Two bosons and an impurity in a one-dimensional trap

Two identical bosons A of mass 4 and an atom B of mass 1 move on a continuous line, each in a harmonic trap with ħ = ω = 1. Pairs repel by gδ(x − x′), with g(AA) = 0.5 and g(AB) = 1. E is the lowest level of even parity of the internal motion, without the centre of mass's ½.

Bounds are rounded outwards (lower ones down, upper ones up). Gaps come from the printed numbers.

In mass-scaled coordinates this is a plane oscillator, where a pair of reduced mass μ makes a δ line of strength γ = g√μ: 0.5√2 = 0.70711 for AA and 1√(4/5) = 0.89443 for AB. Each ordering fills a wedge of angle φ, with cos²φ = 2 × (4/5)/4² = 1/10 (71.57°) for AAB and cos²φ = (4/5) × (4/5)/1² = 16/25 (36.87°) for ABA. Free levels are 1, 3, 3, 5, 5, 5, 7, 7, …, and hard cores on all three pairs give 1 + 180°/71.57° in AAB, so 1 ≤ E ≤ 3.516.

In the free state with (0, 0) quanta along and across AA, √π V = 0.70711 + 2 × 0.89443 ≈ 2.496, so first order estimates 1 + 2.496/√π = 2.408.

Weinstein weakens each line by letting it act on only n Hermite modes. With G their free resolvent, each negative eigenvalue of 1/γ + G(ε) is a level lifted above ε. Take ε = 1.88 and the mode exp(−x²/2), which leaves 1.38 for the motion across. On one line G = Γ(−0.44)/2Γ(0.06) = −0.11181. Between lines √π G = Σⱼ C(2j, j) 4⁻ʲ cos²ʲφ/(2j + 1 − ε):
AA and AB: −1/0.88 + (1/20)/1.12 + (3/800)/3.12 + (1/3200)/5.12 + 2.73×10⁻⁵/7.12 + …, so the whole series gives G = −0.61522
AB and the other AB: −1/0.88 + (8/25)/1.12 + (96/625)/3.12 + (256/3125)/5.12 + 0.0459/7.12 + …, so G = −0.43622.
On AA and the normalized sum of the AB modes (whose coupling to AA gains √2), 1/γ + G = [[1.41421 − 0.11181, −0.87005], [−0.87005, 1.11803 − 0.11181 − 0.43622]], with eigenvalues −0.0078 and 1.88. Of one free level under 1.88, none can stay, so E ≥ 1.88. At 1.93, [[1.351, −0.820], [−0.820, 0.661]] lifts zero of one, too few.

Rayleigh–Ritz with polynomials in each wedge's polar coordinates gives upper bounds. Gaps are relative to the shift from 1, about 0.963.
n | trial functions | lower | upper | gap | time
1 | 6 | 1.883 | 1.968 | 8.8% | 40 ms
2 | 15 | 1.951 | 1.964 | 1.3% | 50 ms
4 | 45 | 1.9604 | 1.9630 | 0.27% | 60 ms
8 | 91 | 1.96223 | 1.96295 | 0.075% | 90 ms
16 | 191 | 1.96272 | 1.96295 | 0.024% | 0.17 s
32 | 305 | 1.962875 | 1.962950 | 0.0078% | 0.41 s
So 1.962875 ≤ E ≤ 1.962950. Eight modes give 1.645 without AA (whose trial ⟨V⟩ is 0.239) and 1.306 without AB (whose trial ⟨V⟩ is 0.401).

The same methods enclose the other low levels of this symmetry.
level | free | bounds (lower at n = 8) | all cores hard
second | 3 | [3.65656, 3.65675] | 3 + 180°/71.57° ≈ 5.515 in AAB
third | 3 | [3.8311, 3.8325] | 1 + 180°/36.87° ≈ 5.882 in ABA
fourth | 5 | [5.228375, 5.228392] | 1 + 360°/71.57° ≈ 6.030 in AAB
fifth | 5 | [5.58784, 5.58828] | 5 + 180°/71.57° ≈ 7.515 in AAB
sixth | 5 | [5.7515, 5.7534] | 3 + 180°/36.87° ≈ 7.882 in ABA

Scaling all couplings:
g(AA), g(AB) | lower at n = 16 | upper
0.05, 0.1 | 1.1350200 | 1.1350212
0.25, 0.5 | 1.575591 | 1.575657
1, 2 | 2.43065 | 2.43106
5, 10 | 3.22653 | 3.22670